H in a trap and in an electric field of 2: bounding the electron's mean position along the axis from both sides by a moment bootstrap

An electron moves at distance r from a nucleus of charge 1 fixed at the origin. A harmonic trap of frequency 1.5 is centred on the origin. An electric field of 2 is parallel to z. E is the ground-state energy. In atomic units
  H = −∇²/2 + V, with V = −1/r + 2z + 9r²/8.
Take it as known from a trial state that E ≤ 0.19134. The trial state's other means are not bounds, however. The task is to bound the electron's mean position along the axis in the exact state, without a basis set.

The configurations are |z| ≤ r. The lowest state is unique and has no nodes, so it is a function of r and z. With Δ = ∇²,
  |∇r|² = 1, |∇z|² = 1, ∇r·∇z = z/r, Δr = 2/r, Δz = 0.
The quantity to bound is the mean of O = z. In the trial state, which comes from a large variational calculation, this mean is about −0.55 (computed).

Let ψ be the lowest state, ⟨X⟩ the mean of X with weight |ψ|², and g = ∇ ln ψ. For any function f, ⟨f(H − E)⟩ = 0, which after integrating by parts reads
  ⟨f|g|²/2 + f(V − E) − Δf/4⟩ = 0.
For any vector field Y, integrating by parts gives
  ⟨Y·g + div Y/2⟩ = 0,
where div(h∇v) = ∇h·∇v + hΔv. Here Y and ∇f must stay bounded near the charges, have no jumps, and grow at most like a power, so that no boundary term is left. The bootstrap keeps a few of these identities, forgets that they come from a wave function, and allows any probability distribution of the configuration and of g that satisfies them. The bound is the most extreme mean of any allowed distribution. An identity that this distribution already satisfies can't improve it alone. One that it violates may not either, if other distributions tie with it. To prove a bound, add the identities with multipliers, so that f and Y become sums, and κ multiplies the virial theorem, ⟨|g|²/2 − V′/2⟩ = 0, where V′ is the derivative of V with respect to a dilation, which multiplies each term by its degree in length. Completing the square in g gives
  ⟨f(V − E) − κV′/2 − Δf/4 + div Y/2 − |Y|²/(2(f + κ))⟩ ≤ 0, provided that f ≥ 0 and f + κ ≥ 0.
As f ≥ 0, this stays true with E raised to 0.19134. Call the function in these brackets U. Then if O + U ≥ C everywhere, ⟨O⟩ ≥ C, and if O − U ≤ C everywhere, ⟨O⟩ ≤ C. “Proved” means that this was verified rigorously for all configurations by Bernstein subdivision. Proved bounds are rounded outwards. Limits are for ε → 0⁺, and a vanishing probability can still add to a mean that is large there. The distributions are rounded, so they meet even the kept identities only to within about 3% of their terms.

Each round scans a list of 26 simple identities (27 for the upper bound) for single additions, taking each f with its matching Y. It also looks for groups, by adding all the identities up to some degree and, if they gain, dropping the least useful in turn. It sets aside additions that gain too little, are numerically doubtful, or would bring more than 6 new identities or 14 in all. Of the rest it keeps the one with the largest estimate of ln(old gap/new gap)/(n + 1), even if another has a better bound. Here n is the number of identities added, and the gap is to the trial state's mean of O. Any other additions shown are picked afterwards, and only if their bounds are worse and don't nearly tie. The tests on the distributions also come afterwards, and play no part in the choice.

First the lower bound. Start with (1) and (2):
  (1) f = 1: ⟨|g|²⟩/2 − ⟨1/r⟩ + 2⟨z⟩ + 9⟨r²⟩/8 − E = 0.
  (2) Y = ∇r: ⟨∇r·g⟩ + ⟨1/r⟩ = 0.
With f = 0.4 and Y = 0.4∇r, ⟨O⟩ ≥ −2.08 is proved.
The allowed distribution with the smallest ⟨O⟩ is about this one (computed), which no wave function has:
  probability 1 at r = 2.07, z = −2.07 (along −z), with g = −∇r
  probability 0.52ε at r = ε, z = ε (at the origin, along +z), with g = −∇r

Round 1. Some of the candidate identities, tested on this distribution with E = 0.19134:
  (3) Y = ∇z: ⟨∇z·g⟩ = 0.
    Here the left side is 1.00.
  (4) Y = r∇r: ⟨r∇r·g⟩ + 3/2 = 0.
    Here the left side is −2.07 + 1.50 ≈ −0.57.
  (5) Y = z∇z: ⟨z∇z·g⟩ + 1/2 = 0.
    Here the left side is −2.07 + 0.50 ≈ −1.57.
  (6) The virial theorem, from ⟨[H, G]⟩ = 0 for the generator G of dilations: ⟨|g|²⟩/2 − ⟨1/r⟩/2 − ⟨z⟩ − 9⟨r²⟩/8 = 0.
    Here the left side is 0.50 − 0.50 + 2.07 − 4.82 ≈ −2.75.
Adding identities to those kept so far would give (computed):
  (3), (4) and (5): ⟨O⟩ ≥ −1.11
  (4): no gain (meaning under about 1% of what is left to gain)
  (3): ⟨O⟩ ≥ −1.60
  (6): ⟨O⟩ ≥ −1.69
Keep (3), (4) and (5). Leaving one of them out would give, for example (computed):
  (3) and (4) alone: ⟨O⟩ ≥ −1.33
  (3) and (5) alone: ⟨O⟩ ≥ −1.51
With f = 0.96 and Y = (1.04 + 0.9r)∇r + (1.3 − 0.3z)∇z, ⟨O⟩ ≥ −1.12 is proved.

Round 2. Some of the candidate identities:
  (7) Y = r∇z: ⟨r∇z·g⟩ + ⟨z/r⟩/2 = 0.
  (8) f = r²: ⟨r²|g|²⟩/2 − 3/2 − ⟨r⟩ + 2⟨r²z⟩ + 9⟨r⁴⟩/8 − E⟨r²⟩ = 0.
  (9) Y = r²∇r: ⟨r²∇r·g⟩ + 2⟨r⟩ = 0.
  (10) f = r: ⟨r|g|²⟩/2 − ⟨1/r⟩/2 − 1 + 2⟨rz⟩ + 9⟨r³⟩/8 − E⟨r⟩ = 0.
Adding identities to those kept so far would give (computed):
  (6): ⟨O⟩ ≥ −1.05
  (7): ⟨O⟩ ≥ −1.05
  (8) and (9): ⟨O⟩ ≥ −0.85
  (10): no gain
Keep (8) and (9). Leaving one of them out would give, for example (computed):
  (8) alone: no gain
With f = 0.59 + 0.2r² and Y = (0.9 − 0.3r + r²)∇r + (0.8 − 0.62z)∇z, ⟨O⟩ ≥ −0.87 is proved.

Round 3. Some of the candidate identities:
  (11) Y = r²∇z: ⟨r²∇z·g⟩ + ⟨z⟩ = 0.
  (12) Y = z∇r: ⟨z∇r·g⟩ + 3⟨z/r⟩/2 = 0.
Adding identities to those kept so far would give (computed):
  (7): ⟨O⟩ ≥ −0.69
  (6): no gain
  (11): ⟨O⟩ ≥ −0.83
  (12): ⟨O⟩ ≥ −0.80
Keep (7). With f = 1.374 + 0.33r² and Y = (1.57 + 0.3r + 1.7r²)∇r + (1.1 + 1.3r − 0.04z)∇z, ⟨O⟩ ≥ −0.693 is proved.

Round 4. Some of the candidate identities:
  (13) f = z: ⟨z|g|²⟩/2 − ⟨z/r⟩ + 2⟨z²⟩ + 9⟨r²z⟩/8 − E⟨z⟩ = 0.
Adding identities to those kept so far would give (computed):
  (6) and (10): ⟨O⟩ ≥ −0.628
  (12) and (13): ⟨O⟩ ≥ −0.681
  (6): ⟨O⟩ ≥ −0.685
  (12): no gain
  (10): ⟨O⟩ ≥ −0.662
Keep (6) and (10). With f = 0.873 + 1.4r + 0.07r², Y = (1.93 + r + 2.45r²)∇r + (0.757 + 2.5r − 0.01z)∇z and κ = 0.35, ⟨O⟩ ≥ −0.632 is proved.

Now the upper bound. Start with (1) and (2).
With f = 0.5 and Y = 0.8∇r, ⟨O⟩ ≤ 0.04 is proved.
The allowed distribution with the largest ⟨O⟩ is about this one (computed), which no wave function has:
  probability 0.53 at r = 0.64, z = 0.54 (at 32° to +z), with g = −1.6∇r
  probability 0.47 at r = 0.64, z = −0.54 (at 148° to +z), with g = −1.6∇r

Round 1. Some of the candidate identities, tested on this distribution with E = 0.19134:
  (4) as above.
    Here the left side is −1.02 + 1.50 ≈ 0.48.
  (5) as above.
    Here the left side is −0.729 + 0.500 ≈ −0.229.
Adding identities to those kept so far would give (computed):
  (4): ⟨O⟩ ≤ −0.20
  (5): no gain
Keep (4). With f = 0.5 and Y = (0.5 + 0.5r)∇r, ⟨O⟩ ≤ −0.2 is proved.
The allowed distribution with the largest ⟨O⟩ is about this one (computed), which no wave function has:
  probability 0.4 at r = 0.81, z = 0.57 (at 45° to +z), with g = −1.81∇r
  probability 0.34 at r = 0.83, z = −0.83 (along −z), with g = −1.83∇r
  probability 0.26 at r = 0.81, z = −0.57 (at 135° to +z), with g = −1.81∇r
  probability 0.61ε at r = ε, z = ε (at the origin, along +z), with g = −∇r

Round 2. Some of the candidate identities, tested on this distribution with E = 0.19134:
  (6) as above.
    Here the left side is 1.65 − 0.92 + 0.20 − 0.75 ≈ 0.18.
  (3) as above.
    Here the left side is 0.444.
  (10) as above.
    Here the left side is 1.35 − 0.92 − 1.00 − 0.34 + 0.61 − 0.16 ≈ −0.46.
  (7) as above.
    Here the left side is 0.372 − 0.121 ≈ 0.251.
  (9) as above.
    Here the left side is −1.21 + 1.63 ≈ 0.42.
  (5) as above.
    Here the left side is −0.996 + 0.500 ≈ −0.496.
Adding identities to those kept so far would give (computed):
  (6): ⟨O⟩ ≤ −0.21
  (3), (6), (7), (9) and (10): ⟨O⟩ ≤ −0.40
  (3): ⟨O⟩ ≤ −0.24
  (5): no gain
Keep (3), (6), (7), (9) and (10). Leaving one of them out would give, for example (computed):
  (3), (7), (9) and (10) alone: ⟨O⟩ ≤ −0.34
  (3), (6), (7) and (10) alone: ⟨O⟩ ≤ −0.28
With f = 1.48 + r, Y = (2.21 + 1.89r + 1.5r²)∇r + (0.6 + 1.65r)∇z and κ = 0.4, ⟨O⟩ ≤ −0.39 is proved.
One more round was tried, but did not end in a better proved bound.

Together, −0.632 ≤ ⟨O⟩ ≤ −0.39.